Completing the square for H₇⁶⁺ as a pentagonal bipyramid

Nuclei 1–5 (charge 1) are at height z = 0, 1.02 from the z axis, at azimuths 0°, 72°, …, 288°; nucleus 6 (charge 1) is at (0,0,0.96); nucleus 7 (charge 1) is at (0,0,−0.96). They are held fixed. An electron in ℝ³, at distances r₁, …, r₇ from them, has H = −½Δ − 1/r₁ − … − 1/r₇ in atomic units. We bound its ground energy E from below by an inequality that holds point by point.

Bounds are rounded outwards (lower ones down, upper ones up). Gaps, and the percentages of them closed, come from the printed numbers.

For any real vector field F, ‖∇ψ + Fψ‖² ≥ 0 shows that E is at least the infimum of W = V + ½div F − ½|F|², V being H's potential. With unit vectors uᵢ pointing away from the nuclei, div uᵢ = 2/rᵢ. So F = u₁ + u₂ + u₃ + u₄ + u₅ + u₆ + u₇ cancels V exactly, but reaches |F| = 7 far away and proves only E ≥ −24.5.

The point group D₅h makes the sites within {1–5} and {6,7} equivalent. The distances are
site | to 1 | to 2 | to 3 | to 4 | to 5 | to 6 | to 7
1 | 0 | 1.20 | 1.94 | 1.94 | 1.20 | 1.40 | 1.40
6 | 1.40 | 1.40 | 1.40 | 1.40 | 1.40 | 0 | 1.92

Keep those cusps but let F = Σ fᵢuᵢ weaken with tᵢ = rᵢ/(rᵢ + 1.2). Then V + ½div F = Σ [(fᵢ − Zᵢ)/rᵢ + ½uᵢ·∇fᵢ], Zᵢ being the charges. Tuning the coefficients, and then searching among round ones nearby, gives
f₁ = 1 − 2t₁ − 3.8t₁² + 1.7t₁(t₂+t₅) − 0.4t₁(t₃+t₄) + 1.1t₁(t₆+t₇),
f₆ = 1 − 1.1t₆ − 2.6t₆² + 1.2t₆(t₁+t₂+t₃+t₄+t₅) − 1.7t₆t₇,
and the others by symmetry. Far away every t is 1, so Σ fᵢ = 5×0 + 2×1.6 = 3.2 and W = −5.12. At some nearer points, in floating point, with W from the two rounded columns before it:
point | all tᵢ | all fᵢ | V + ½div F | ½F² | W
centroid | 0.46 0.46 0.46 0.46 0.46 0.44 0.44 | 0.28 0.28 0.28 0.28 0.28 0.89 0.89 | −5.494 | 0.000 | −5.494
midway 1–2 | 0.33 0.33 0.56 0.61 0.56 0.51 0.51 | 0.64 0.64 0.03 0.06 0.03 0.77 0.77 | −4.739 | 0.623 | −5.362
midway 1–6 | 0.37 0.48 0.56 0.56 0.48 0.37 0.56 | 0.56 0.22 0.05 0.05 0.22 0.97 0.86 | −4.772 | 0.575 | −5.347
midway 1–3 | 0.45 0.37 0.45 0.52 0.52 0.46 0.46 | 0.30 0.52 0.30 0.15 0.15 0.86 0.86 | −5.432 | 0.038 | −5.470
1.2 beyond 1, seen from the centroid | 0.50 0.64 0.72 0.72 0.64 0.67 0.67 | 0.59 0.08 −0.02 −0.02 0.08 0.93 0.93 | −2.030 | 2.889 | −4.919
At a nucleus W stays finite, but can depend on the direction of approach: −4.63 ± 0.39 at 1 and −4.38 ± 0.71 at 6. The lowest value that a search finds is −5.506, at the distances 2.1, 1.7, 0.79, 0.79, 1.7, 1.1, 1.8 from the nuclei. Points prove nothing between them, so interval arithmetic covers space, up to symmetry, with about 50000 boxes, and proves W ≥ −5.51 in all of them and beyond. Hence E ≥ −5.51.

W is concave in the coefficients, so tuning them is a convex problem. The proved floors below come from unrounded coefficients, tuned with a penalty on their size and a margin far away to spare boxes; the last column is the optimum without those, on sample points and uncertified. If ten million boxes give no proof, the penalty is raised, and the table counts only the last try. Gaps are measured from the top of −5.33909 ≤ E ≤ −5.33833, which 20 Sturmian shells give in 5.6 s.
terms in fᵢ | coefficients | E ≥ | gap/(−E) | boxes | time | optimum
tᵢ | 2 | −7.5 | 40% | 1000 | 0.6 s | −7.47
up to tᵢ² | 4 | −7.39 | 38% | 4000 | 0.3 s | −7.32
up to tᵢ⁴ | 8 | −5.82 | 9.0% | 20000 | 0.8 s | −5.80
up to tᵢ², tᵢtⱼ | 9 | −5.5 | 3.0% | 40000 | 2.3 s | −5.48
up to tᵢ³, tᵢtⱼ | 11 | −5.393 | 1.0% | 1000000 | 15 s | −5.392
up to tᵢ⁴, tᵢtⱼ, tᵢ²tⱼ, tᵢtⱼ² | 23 | −5.353 | 0.27% | 2000000 | 22 s | −5.351

From the optimum −7.32, two more powers of tᵢ close 77% of the gap, and the products tᵢtⱼ instead close 93%. Leaving out one product and its symmetric partners widens the fourth row's optimal gap by under a fifth for t₁t₂ (1.20 apart), t₁t₃ (1.94 apart), t₁t₆ (1.40 apart) or t₆t₇ (1.92 apart).